Casimir bounds for a Heisenberg magnet on an infinite zigzag ladder

Site i has spin sᵢ and spin vector Sᵢ (ħ = 1). H is the sum of h over all shifts of the site numbers by multiples of 2. Enclose the ground-state energy per cell, e₀, for
  (a) h = S₁·S₂ + 2S₁·S₃ + 3S₂·S₃ + 3S₂·S₄, with spin 2 on site 1; 3/2 on site 2
  (b) h = S₁·S₂ + 2S₁·S₃ + 2S₂·S₃ + 2S₂·S₄, with spin 1/2 on site 1; 5/2 on site 2
  (c) h = 2S₁·S₂ + S₁·S₃ + S₂·S₃ + S₂·S₄, with all spins 1/2

(a) Giving each term its own lowest eigenvalue, e₀ ≥ −165/4. Larger blocks can do better, and the addition of angular momenta solves some of them. Translates of a term count as the same term.

If the spins of two groups of sites add up to p ≥ q, the scalar product of their spin vectors is at least −q(p + 1). Allowing stars (a site with some of its neighbours), write h as the sum of the left sides in
  (1/2)S₃·S₂ ≥ −(1/2)·(3/2)·3 = −9/4
  S₃·(S₁ + S₂ + S₅) ≥ −2·(13/2) = −13
  (1/2)S₄·(S₂ + S₅ + S₆) ≥ −(1/2)·(3/2)·6 = −9/2
  S₄·(S₂ + S₃ + S₅ + S₆) ≥ −(3/2)·8 = −12
The shared terms add up: 1/2 + 1 + 1/2 + 1 = 3 for S₂·S₃; 1·2 = 2 for S₁·S₃; (1/2)·2 + 1·2 = 3 for S₂·S₄. So e₀ ≥ −127/4 = −31.75.

Over all pairs of a group with total spin S, Σ Sᵢ·Sⱼ = [S(S+1) − Σ sᵢ(sᵢ+1)]/2. Allowing fully connected groups, write h as the sum of the left sides in
  (1/2)S₃·(S₁ + S₂ + S₅) ≥ −(1/2)·2·(13/2) = −13/2
  (3/2)S₄·(S₂ + S₅ + S₆) ≥ −(3/2)·(3/2)·6 = −27/2
  S₁·S₂ + S₁·S₃ + S₂·S₃ ≥ (3/4 − 2·6 − 15/4)/2 = −15/2
Here (1/2)·2 + 1 = 2 for S₁·S₃; 1/2 + 3/2 + 1 = 3 for S₂·S₃; (3/2)·2 = 3 for S₂·S₄. So e₀ ≥ −55/2 = −27.5. Allowing bipartite blocks (two groups with every bond between them) gains nothing.

For an upper bound, take the state, repeated every four sites, with
  S₁ᶻ = −2, S₂ᶻ = −3/2, S₃ᶻ = 2, S₄ᶻ = 3/2
A bond between separate factors of the state gives ⟨Sᵢᶻ⟩⟨Sⱼᶻ⟩. Two cells give e₀ ≤ [(−2)·(−3/2) + 2·(−2)·2 + 3·(−3/2)·2 + 3·(−3/2)·(3/2) + 2·(3/2) + 2·2·(−2) + 3·(3/2)·(−2) + 3·(3/2)·(−3/2)]/2 = −83/4 = −20.75.

Hence −27.5 ≤ e₀ ≤ −20.75, a gap of 33% of the trial energy's depth below the spectrum's mean (at 0). A ring of 6 sites, which the trial state does not fit, gives −19.697 (uncertified).

(b) Term by term, e₀ ≥ −97/4.

Allowing stars, write h as the sum of the left sides in
  S₃·(S₁ + S₂ + S₄ + S₅) ≥ −(1/2)·7 = −7/2
  S₄·(S₂ + S₅ + S₆) ≥ −(5/2)·(13/2) = −65/4
Here 1·2 = 2 for S₁·S₃, S₂·S₄; 1 + 1 = 2 for S₂·S₃. So e₀ ≥ −79/4 = −19.75.

Allowing fully connected groups, write h as the sum of the left sides in
  S₃·(S₁ + S₂ + S₅) ≥ −(1/2)·(9/2) = −9/4
  (1/2)S₄·(S₂ + S₆) ≥ −(1/2)·(5/2)·6 = −15/2
  S₂·S₃ + S₂·S₄ + S₃·S₄ ≥ (3/4 − 2·(35/4) − 3/4)/2 = −35/4
Here 1·2 = 2 for S₁·S₃; 1 + 1 = 2 for S₂·S₃; (1/2)·2 + 1 = 2 for S₂·S₄. So e₀ ≥ −37/2 = −18.5. Allowing bipartite blocks gains nothing.

For an upper bound, take the state, repeated every four sites, with
  S₁ᶻ = 1/2, S₂ᶻ = 5/2, S₃ᶻ = −1/2, S₄ᶻ = −5/2
Two cells give e₀ ≤ [(1/2)·(5/2) + 2·(1/2)·(−1/2) + 2·(5/2)·(−1/2) + 2·(5/2)·(−5/2) + (−1/2)·(−5/2) + 2·(−1/2)·(1/2) + 2·(−5/2)·(1/2) + 2·(−5/2)·(5/2)]/2 = −57/4 = −14.25.

Hence −18.5 ≤ e₀ ≤ −14.25, a gap of 30% of the trial energy's depth below the spectrum's mean (at 0). A ring of 6 sites, which the trial state does not fit, gives −11.629.

(c) Term by term, e₀ ≥ −15/4.

Allowing stars, write h as the sum of the left sides in
  S₁·S₂ ≥ −(1/2)·(3/2) = −3/4
  (1/2)S₃·(S₁ + S₂ + S₄ + S₅) ≥ −(1/2)·(1/2)·3 = −3/4
  (1/2)S₄·(S₂ + S₃ + S₅ + S₆) ≥ −3/4
Here 1 + 1/2 + 1/2 = 2 for S₁·S₂; (1/2)·2 = 1 for S₁·S₃, S₂·S₄; 1/2 + 1/2 = 1 for S₂·S₃. So e₀ ≥ −9/4 = −2.25.

Allowing fully connected groups, write h as the sum of the left sides in
  (1/2)S₁·S₂ ≥ −(1/2)·(1/2)·(3/2) = −3/8
  (1/2)S₃·(S₁ + S₄ + S₅) ≥ −(1/2)·(1/2)·(5/2) = −5/8
  S₂·S₃ + S₂·S₄ + S₃·S₄ ≥ (3/4 − 3·(3/4))/2 = −3/4
Here 1/2 + 1/2 + 1 = 2 for S₁·S₂; (1/2)·2 = 1 for S₁·S₃. So e₀ ≥ −7/4 = −1.75. Allowing bipartite blocks gains nothing.

For an upper bound, take the state, repeated every two sites, with
  the singlet S₁·S₂ = −3/4
This gives ⟨h⟩ = 2·(−3/4) = −3/2 = −1.5.

Hence −1.75 ≤ e₀ ≤ −1.5, a gap of 17% of the trial energy's depth below the spectrum's mean (at 0). A ring of 12 sites gives −1.573 (uncertified).